Six particles with an exponential well in two dimensions: the lowest level of each permutation symmetry

Six particles of equal mass move in the two-dimensional continuum at zero total momentum, with H = Σpᵢ²/2m + Σv(rᵢⱼ) over 15 pairs and v(r) = −4 exp(−r). Units are ħ = m = 1. Functions of their positions are sorted by Young diagrams, from the symmetric [6] to the antisymmetric [1,1,1,1,1,1]. Bound the bottom E of the spectrum for each diagram. Which orderings follow?

Bounds and ranges are rounded outwards (lower ends down, upper ends up). Gaps come from the printed numbers.

Pairs. At zero total momentum H is the sum over pairs of ap² + v with a = 2/6 (Hall–Post), so an even pair is above that operator's lowest even level, and an odd pair above its lowest odd one (0 if there is none). These are at least −1.608 and −0.547. On average, even pairs outnumber odd ones by the diagram's content, Σ(column − row).
Stars. H is also half the sum, over each choice of a central particle, of the others moving independently around it in ap² + v with a = 1/5 (Lévy-Leblond). They must fill its levels as if each column of the diagram were one kind of fermion. Let Fₙ be the sum of the lowest n states; labels such as 1p count the levels within a partial wave. A column of length n then contributes [(6 − n)Fₙ + nFₙ₋₁]/2. The lowest states are at or above −1.901 (1s), −0.885 (1p ×2), −0.476 (2s) and −0.281 (1d ×2).
diagram | content | even, odd pairs | pairs: E ≥
[6] | 15 | 15, 0 | −24.12
[5,1] | 9 | 12, 3 | −20.94
[4,2] | 5 | 10, 5 | −18.82
[4,1,1] | 3 | 9, 6 | −17.76
[3,3] | 3 | 9, 6 | −17.76
[3,2,1] | 0 | 7.5, 7.5 | −16.17
[3,1,1,1] | −3 | 6, 9 | −14.58
[2,2,2] | −3 | 6, 9 | −14.58
[2,2,1,1] | −5 | 5, 10 | −13.51
[2,1,1,1,1] | −9 | 3, 12 | −11.39
[1,1,1,1,1,1] | −15 | 0, 15 | −8.21
Stars beat pairs for none of these; for [1,1,1,1,1,1] they give 3 F₅ ≥ −13.29.

Upper bounds come from one determinant for each column, a product that has exactly that symmetry because the columns fill nested sets of oscillator orbitals, the lowest being exp(−r²/2s), filled in the order x, y, xx, xy, …. With Q quanta, their internal kinetic energy is (Q + 5)/2s, and their potential energy is a sum of Talmi integrals Iₖ, the means of v in the densities r²ᵏ exp(−r²/2s). As v is concave in r², any tangent α + λr² lies above it, and that solvable problem bounds E from the same side (envelope theory). The gap to the best lower bound is relative to the size of the lower bound.
diagram | Q | ⟨V⟩ | s | E ≤ | envelope: E ≤ | gap
[6] | 0 | 15I₀ | 0.276 | −23.76 | −19.59 | 1.5%
[5,1] | 1 | 12I₀ + 3I₁ | 0.318 | −20.24 | −15.71 | 3.3%
[4,2] | 2 | (39/4)I₀ + (9/2)I₁ + (3/4)I₂ | 0.363 | −17.12 | −12.34 | 9.0%
[4,1,1] | 2 | 9I₀ + 6I₁ | 0.361 | −16.90 | −12.34 | 4.8%
[3,3] | 3 | (33/4)I₀ + (9/2)I₁ + (9/4)I₂ | 0.413 | −14.37 | −9.40 | 19%
[3,2,1] | 3 | 7I₀ + 7I₁ + I₂ | 0.409 | −14.01 | −9.40 | 13%
[3,1,1,1] | 4 | (23/4)I₀ + (35/4)I₁ − (7/4)I₂ + (9/4)I₃ | 0.465 | −11.76 | −6.82 | 19%
[2,2,2] | 4 | 5I₀ + 8I₁ + 2I₂ | 0.461 | −11.26 | −6.82 | 23%
[2,2,1,1] | 5 | (69/16)I₀ + (153/16)I₁ − (33/16)I₂ + (51/16)I₃ | 0.526 | −9.44 | −4.59 | 30%
[2,1,1,1,1] | 6 | (21/8)I₀ + (93/8)I₁ − (33/8)I₂ + (39/8)I₃ | 0.596 | −7.26 | −2.66 | 36%
[1,1,1,1,1,1] | 8 | 15I₁ − 9I₂ + 9I₃ | 0.782 | −3.58 | – | 56%

What follows. The bounds order 41 of the 55 pairs of diagrams, through chains of these steps: [6] is below [5,1]; [5,1] is below [4,2], [4,1,1] and [3,3]; [4,2] and [4,1,1] are below [3,2,1], [3,1,1,1] and [2,2,2]; [3,3] and [3,2,1] are below [2,2,1,1] and [2,1,1,1,1]; [3,1,1,1] is below [2,1,1,1,1] and [1,1,1,1,1,1]; [2,2,2] and [2,2,1,1] are below [1,1,1,1,1,1]. The step from [6] to [5,1] costs between 2.8 and 3.9.